Onsager's bound for 18 fermions with three internal states around a charge 18

In atomic units and in the continuum, 18 fermions of unit mass, each with three internal states, around a fixed charge 18 have H = Σ (pᵢ²/2 − 18/rᵢ) + Σ 1/rᵢⱼ, with 153 pairs. Bound the lowest energy E.

Final and intermediate bounds are rounded outwards (lower ones down, upper ones up), with their coefficients rounded in the safe direction. Gaps and percentages come from the printed numbers.

1. Bare shells. The repulsion is positive and can be dropped. The levels −162/n², with 3n² places each, fill as 3, 12, 3, so E ≥ −162·(3 + 12/4 + 3/9) = −1026.

2. Screened shells. Let v = δ/(e^(δr) − 1). Lowering the centrifugal 1/r² to v² + δv makes −18v solvable (Eckart), with levels −(18/n − nδ/2)²/2 for all ℓ < n. Once n²δ ≥ 36 a level counts as 0, which is higher. Their filled sum is at least
S = −(3/2)(18 − δ/2)² − 6(9 − δ)² = −972 + 135δ − 51δ²/8, if δ ≥ 4, which unbinds n = 3 and leaves 3 of the 18 at zero energy.
A cloud with potential Q(1/r − v) turns p²/2 − 18/r into Q/18 of the screened operator plus 1 − Q/18 of the bare one, and each is filled separately.

3. One kernel for everything. The kernel w = 1/r − v has a positive Fourier transform (Mathieu's inequality), and w(0) = δ/2. So the w-energy of 18 unit charges and a central −Q, self-energies included, isn't negative: Σ 1/rᵢⱼ ≥ QΣ w(rᵢ) − (18 + Q²)δ/4. Here and below, the rows show the best Q from a scan of integers, and a few others.
Q = 9: E ≥ (1/2)S − (1/2)·1026 − (18/4 + 81/4)δ ≥ −999 + 42.75δ − 3.188δ², at least −855.7 for δ = 6.7.
Q = 12: E ≥ (2/3)S − (1/3)·1026 − (18/4 + 144/4)δ ≥ −990 + 49.5δ − 4.25δ², at least −845.9 for δ = 5.8.
Q = 18: E ≥ S − (18/4 + 324/4)δ ≥ −972 + 49.5δ − 6.375δ², at least −876 for δ = 4.

4. Onsager's inequality. The kernel (1 − e^(−μr))/r < 1/r is positive definite, and completing its square about a potential u(r)/r with u(0) = 0 gives Σ 1/rᵢⱼ ≥ Σ u(rᵢ)/rᵢ − ½∫(u′² + u″²/μ²)dr − 9μ. For u = Q(1 − rv) the integral term is Q²(δ + δ³/(5μ²))(15 − π²)/36, and (15 − π²)/36 < 1/7. The best μ/δ is near (2Q²/315)^(1/3).
Q = 9, μ = 0.8δ: E ≥ (1/2)S − (1/2)·1026 − (81/7 + 81/(35·0.8²) + 18·0.8/2)δ ≥ −999 + 45.11δ − 3.188δ², at least −839.5 for δ = 7.1.
Q = 13, μ = δ: E ≥ (13/18)S − (5/18)·1026 − (169/7 + 169/(35·1²) + 18·1/2)δ ≥ −987 + 59.52δ − 4.605δ², at least −794.7 for δ = 6.5.
Q = 18, μ = 1.3δ: E ≥ S − (324/7 + 324/(35·1.3²) + 18·1.3/2)δ ≥ −972 + 71.53δ − 6.375δ², at least −771.4 for δ = 5.6.

5. A trial state. For this bound, take the filling 1s³ 2p⁹ 2s³ 3d³, which needn't be the atom's own. Average over determinants and drop exchange. By Newton's theorem each pair repels by at most ⟨1/r⟩ of its later member, so each subshell sees a point charge Z* and can be hydrogenic. Within a nodeless one there is a further factor 1 − C(4n, 2n)/16ⁿ, at most 5/8 for 1s, 0.73 for 2p and 0.78 for 3d. Some combination of hydrogenic 1s and 2s is orthogonal to the 1s already chosen, and serves as 2s with energy at most −Z*²/8.
1s³: Z* = 18 − 5/8 = 17.375, energy −3·17.375²/2 ≤ −452.8
2p⁹: Z* = 18 − 3 − 4·0.73 = 12.08, energy −9·12.08²/8 ≤ −164.1
2s³: Z* = 18 − 12 − 1 = 5, energy −3·5²/8 ≤ −9.3
3d³: Z* = 18 − 15 − 0.78 = 2.22, energy −3·2.22²/18 ≤ −0.82
The sum is −627.02, and rounding up, E ≤ −627.0.

Result: −771.4 ≤ E ≤ −627.0. Relative to the trial state's total binding, 627.0, the gaps are 63.6% (no repulsion), 34.9% (Onsager, one kernel) and 23.0% (Onsager). Screening with Q = 18 closes 63.8% of the first gap.

Uncertified slack: at Q = 18 and δ = 5.6 the true one-particle levels are 1s³ −115.52, 2s³ −5.78, 2p⁹ −3.66, with 3 left near zero. They sum to about −396.8, against S ≈ −415.9, so step 2 loses 19.1. A numerical mean field with exchange gives −655.9, which is 28.9 below the trial bound. That leaves 96.4 of the gap 144.4 to Onsager's step and that estimate's own error.

Second case. 18 fermions of unit mass, each with three internal states, around a fixed charge 22 have H = Σ (pᵢ²/2 − 22/rᵢ) + Σ 1/rᵢⱼ, with 153 pairs.

1. Bare shells. The levels −242/n², with 3n² places each, fill as 3, 12, 3, so E ≥ −242·(3 + 12/4 + 3/9) = −4598/3 ≥ −1532.7.

2. Screened shells. Their filled sum is at least
S = −(3/2)(22 − δ/2)² − 6(11 − δ)² = −1452 + 165δ − 51δ²/8, if δ ≥ 44/9, which unbinds n = 3 and leaves 3 of the 18 at zero energy.

3. One kernel for everything.
Q = 9: E ≥ (9/22)S − (13/22)·1532.7 − (18/4 + 81/4)δ ≥ −1499.7 + 42.75δ − 2.608δ², at least −1324.6 for δ = 8.2.
Q = 12: E ≥ (6/11)S − (5/11)·1532.7 − (18/4 + 144/4)δ ≥ −1488.7 + 49.5δ − 3.478δ², at least −1312.6 for δ = 7.1.
Q = 18: E ≥ (9/11)S − (2/11)·1532.7 − (18/4 + 324/4)δ ≥ −1466.7 + 49.5δ − 5.216δ², at least −1349.4 for δ = 4.9.

4. Onsager's inequality. The kernel (1 − e^(−μr))/r < 1/r is positive definite, and completing its square about a potential u(r)/r with u(0) = 0 gives Σ 1/rᵢⱼ ≥ Σ u(rᵢ)/rᵢ − ½∫(u′² + u″²/μ²)dr − 9μ. The best μ/δ is near (2Q²/315)^(1/3).
Q = 9, μ = 0.8δ: E ≥ (9/22)S − (13/22)·1532.7 − (81/7 + 81/(35·0.8²) + 18·0.8/2)δ ≥ −1499.7 + 45.11δ − 2.608δ², at least −1304.7 for δ = 8.6.
Q = 13, μ = δ: E ≥ (13/22)S − (9/22)·1532.7 − (169/7 + 169/(35·1²) + 18·1/2)δ ≥ −1485.1 + 59.52δ − 3.768δ², at least −1250.1 for δ = 7.9.
Q = 18, μ = 1.3δ: E ≥ (9/11)S − (2/11)·1532.7 − (324/7 + 324/(35·1.3²) + 18·1.3/2)δ ≥ −1466.7 + 71.53δ − 5.216δ², at least −1221.5 for δ = 6.9.
Q = 19, μ = 1.3δ: E ≥ (19/22)S − (3/22)·1532.7 − (361/7 + 361/(35·1.3²) + 18·1.3/2)δ ≥ −1463.1 + 73.12δ − 5.506δ², at least −1220.4 for δ = 6.6.

5. A trial state.
1s³: Z* = 22 − 5/8 = 21.375, energy −3·21.375²/2 ≤ −685.3
2p⁹: Z* = 22 − 3 − 4·0.73 = 16.08, energy −9·16.08²/8 ≤ −290.8
2s³: Z* = 22 − 12 − 1 = 9, energy −3·9²/8 ≤ −30.3
3d³: Z* = 22 − 15 − 0.78 = 6.22, energy −3·6.22²/18 ≤ −6.4
The sum gives E ≤ −1012.8.

Result: −1220.4 ≤ E ≤ −1012.8. Relative to the trial state's total binding, 1012.8, the gaps are 51.3% (no repulsion), 29.6% (Onsager, one kernel) and 20.5% (Onsager). Screening with Q = 19 closes 60.1% of the first gap.

Uncertified slack: at Q = 19 and δ = 6.6 the true one-particle levels are 1s³ −184.00, 2s³ −16.36, 2p⁹ −13.74, 3s³ −1.63. They sum to about −729.6, against (19/22)S − (3/22)·1532.7 ≈ −762.3, so step 2 loses 32.7. A numerical mean field with exchange gives −1060.7, which is 47.9 below the trial bound. That leaves 127 of the gap 207.6 to Onsager's step and that estimate's own error.